A particle in a polyiamond of 16 triangles

·· ·· ·· ▲A ▼B ··
▲C ▼D ▲E ▼F ▲G ··
▼H ▲I ▼J ▲K ▼L ▲M
·· ·· ▲N ▼O ·· ▼P

These equilateral triangles of side 1 are joined along their common edges. Bound the lowest eigenvalue λ₁ of the continuum −∇² with hard walls. Then enclose the next levels.

Bounds are rounded outwards (lower ones down, upper ones up), and the tabulated levels μ are rounded down. Gaps and ratios come from the printed bounds.

The area is 4√3, so Faber–Krahn gives λ₁ ≥ 2.622. Along the three lattice directions, chord lengths ℓ are at most (3, 3, 3) in E, F, G, J, K and L; (3, 3, 2) in D and I; (3, 2, 2) in C and H. Each chord costs at least π²/ℓ², |∇ψ|² is 2/3 of the three squared derivatives' sum, and no triangle, listed or not, has a smaller Σ1/ℓ² than the first, so λ₁ ≥ (2π²/3)(1/9 + 1/9 + 1/9) ≥ 2.193.

Crouzeix–Raviart functions are linear on each triangle and match only at edge midpoints. Their lowest level μ obeys μu = 16u − 4s, where s sums u over the other edges of an edge's two triangles. By Collatz–Wielandt, the largest s/u for any positive u on the 17 inner edges bounds μ from below:

edge | u | s | s/u ≤
AB | 13 | 42 | 3.231
AF | 42 | 13 + 71 + 51 = 135 | 3.215
CD | 22 | 14 + 54 = 68 | 3.091
CH | 14 | 22 + 22 = 44 | 3.143
DE | 54 | 22 + 71 + 81 = 174 | 3.223
EF | 71 | 42 + 54 + 81 + 51 = 228 | 3.212
EJ | 81 | 54 + 71 + 57 + 80 = 262 | 3.235
FG | 51 | 42 + 71 + 50 = 163 | 3.197
GL | 50 | 51 + 69 + 41 = 161 | 3.220
HI | 22 | 14 + 57 = 71 | 3.228
IJ | 57 | 81 + 22 + 80 = 183 | 3.211
JK | 80 | 81 + 57 + 69 + 51 = 258 | 3.225
KL | 69 | 50 + 80 + 51 + 41 = 222 | 3.218
KO | 51 | 80 + 69 + 16 = 165 | 3.236
LM | 41 | 50 + 69 + 13 = 132 | 3.220
MP | 13 | 41 | 3.154
NO | 16 | 51 | 3.188

So μ ≥ 16 − 4×55/17 = 52/17, from KO. Liu's bound 1/λ₁ ≤ 1/μ + (0.1893h)² allows for what such functions miss on triangles of side h. With h = 1 it gives λ₁ ≥ 2.756. From above, take a continuous piecewise linear ψ with these values on the lattice with h = 1/2, where dots lie on the wall:

                 ·   ·   ·
               ·   1   ·
     ·   ·   ·   6   ·
   ·   7  12  15  11   ·
 ·   6  14  19  18  10   ·
   ·   7  12  15  12   5   ·
     ·   ·   ·   6   ·   1   ·
           ·   1   ·   ·   ·
         ·   ·   ·       ·

With Σψ² = 2218 and Σψψ′ = 5016 over neighbouring pairs, λ₁ ≤ 32(6654 − 5016)/(6654 + 5016) ≤ 4.492. On finer meshes, the same two methods give:

h | edges | μ | lower | upper | gap/upper | time
1/2 | 82 | 3.621 | 3.507 | 4.487 | 22% | 9 ms
1/4 | 356 | 3.8227 | 3.790 | 4.125 | 8.1% | 20 ms
1/8 | 1480 | 3.9006 | 3.892 | 4.013 | 3.0% | 40 ms
1/16 | 6032 | 3.9309 | 3.928 | 3.975 | 1.2% | 0.3 s (also bounding λ₂ to λ₉)

The finest mesh also proves λ₂ ≥ ρ = 7.9. For a normalized trial state u of energy Λ < ρ and a field σ with div σ = −Λu, let η² = ∫|σ − ∇u|². Lehmann–Goerisch gives 1/λ₁ ≤ 1/Λ + ρη²/(Λ²(ρ − Λ)).

degree | triangles | η² | lower | upper Λ | gap/upper | time
2 | 64 | 0.080 | 3.85 | 4.01 | 4.0% | 8 ms
4 | 64 | 0.020 | 3.924 | 3.964 | 1.0% | 10 ms
2 | 160, graded | 0.013 | 3.937 | 3.963 | 0.66% | 10 ms
4 | 256, graded | 9.5×10⁻⁵ | 3.95126 | 3.95146 | 0.0051% | 30 ms

With λ₆ ≥ 17.1 and five trial states of degree 4, the matrix form of the same bound gives:

level | Liu, h = 1/16 | lower | upper | upper over λ₁'s
2 | 7.900 | 7.93231 | 7.93271 | 2.01
3 | 10.38 | 10.4703 | 10.4720 | 2.65
4 | 13.58 | 13.6789 | 13.6822 | 3.46
5 | 16.38 | 16.473 | 16.488 | 4.17